Ground-state energy of soft matter on a line with the contact repulsion max(0, 1 − r/2)^(3/2)

Identical classical particles lie on a line at mean density 1, with the pair energy v(r) = max(0, 1 − r/2)^(3/2). They may coincide. Bound e₀, the infimum of the energy per particle e over all periodic configurations, with any cell and any number of particles in it.

Bounds are rounded outwards (lower ones down, upper ones up) after allowing for numerical error, which can move even a round value. Unless stated otherwise, gaps come from the printed bounds.

Poisson summation gives, for any smooth and rapidly falling radial h,
e = [ĥ(0) − h(0)]/2 + ½ Σ n (v − h)(r) + ½ Σ m ĥ(k),
where n is the mean number of partners at distance r, m ≥ 0 is the Bragg intensity at |k| > 0 (1 for each reciprocal vector of a lattice), and transforms use exp(−2πik·x). The first term is Cohn and Kumar's bound if h ≤ v and ĥ ≥ 0. Numerically v̂(0) = 1.600, and v̂ stays above −10⁻⁵ up to k = 4.

The best trial crystal from a wider scan, and four of its rivals, with each pair on a site costing v(0) = 1. Both v and e use the unrounded r, and e covers all shells, with the tail bounded.
crystal | per site | first three r (n) on other sites | v(r) | e, at most
evenly spaced | 1 | 1 (2), 2 (2), 3 (2) | 0.354, 0, 0 | 0.35355340
evenly spaced | 2 | 2 (4), 4 (4), 6 (4) | 0, 0, 0 | 0.501
evenly spaced | 3 | 3 (6), 6 (6), 9 (6) | 0, 0, 0 | 1.001
evenly spaced | 4 | 4 (8), 8 (8), 12 (8) | 0, 0, 0 | 1.51
evenly spaced | 5 | 5 (10), 10 (10), 15 (10) | 0, 0, 0 | 2.01
Here v is convex, so Jensen's inequality for the j-th neighbours, whose mean distance is j, already proves even spacing optimal. What follows shows how well the Fourier method recovers that.

A certificate of degree 3. With x = 0.5πr² and y = πk²/0.5, the transform takes x, x², x³ times e⁻ˣ to 0.5 − y, 0.75 − 3y + y², 1.875 − 11.25y + 7.5y² − y³ times 0.5^(−1/2) e⁻ʸ. So
h = (0.816 + 0.146x + 0.361x² − 0.0653x³) e⁻ˣ has
ĥ = 0.5^(−1/2) (1.0373125 − 0.494375y − 0.12875y² + 0.0653y³) e⁻ʸ.
Interval arithmetic proves h ≤ v and ĥ ≥ 0. It's nearly tight at r = 0.89 (v = 0.4135, h = 0.4123), r = 2 (v = 0, h = −0.0003971) and k = 0.62 (ĥ = 0.0015). With ĥ(0) = 1.4670 it gives e₀ ≥ 0.325.

Higher degrees, verified in the same way, with the best of five widths. Gaps are relative to the upper bound. The shells (uncertified) are the first with a weight over 0.001 in the relaxed optimum, the cheapest n, m ≥ 0 that obey Poisson's formula to that degree. No configuration need have them.
degree | x/πr² | r (n) | k (m) | lower bound | gap | seconds (for that width)
3 | 0.5 | 0.895 (1.59), 1.995 (4.13) | 0.617 (0.36) | 0.3274 | 7.4% | 0.08
7 | 0.5 | 0.957 (1.76), 1.322 (0.18), 1.957 (2.02) | 0.569 (0.087), 1.031 (1.93) | 0.35191 | 0.46% | 0.2
15 | 0.8 | 0.977 (1.87), 1.206 (0.046), 1.953 (1.99) | 0.564 (0.053), 1.022 (1.97) | 0.35216 | 0.39% | 0.3
27 | 1 | 0.97 (1.57), 1.028 (0.34), 1.525 (0.0077) | 0.56 (0.052), 1.02 (1.89) | 0.35221 | 0.38% | 0.5
41 | 1.5 | 0.969 (1.34), 1.004 (0.57), 1.357 (0.0086) | 0.559 (0.052), 1.02 (1.87) | 0.35222 | 0.38% | 0.9
So 0.35222 ≤ e₀ ≤ 0.35355340.

The gap, from unrounded values, shell by shell in the best trial state:
shell | n or m | share of gap
r = 1 | 2 | under 0.1%
r = 2 | 2 | 63.0%
r = 3 | 2 | 5.2%
k = 1 | 2 | 0.7%
k = 2 | 2 | 3.4%
k = 3 | 2 | 12.5%
Farther shells supply 15.2%.

The last h also proves e₀ ≥ 0.72538ρ − 0.37316 at every density ρ.

The relaxed optimum ignores that particles are indivisible. Its shells, unrounded, give the count X in a random interval of length 1.8 the variance 0.13, but an integer with that mean has at least 0.16. Averaging (X − 1)(X − 2) ≥ 0 gives Yamada's condition Σ n γ(r) ≥ 1.6, where γ is the overlap of two such windows, which ends at r = 1.8. So h + λγ ≤ v adds 0.8λ to the bound. With λ ≈ 0.37 and a new h of degree 41, 0.35355134 ≤ e₀ ≤ 0.35355340, which closes over 99% of the gap. The first shells move to r (n) = 1 (2), 2 (2), 3 (2), 3.022 (0.0020).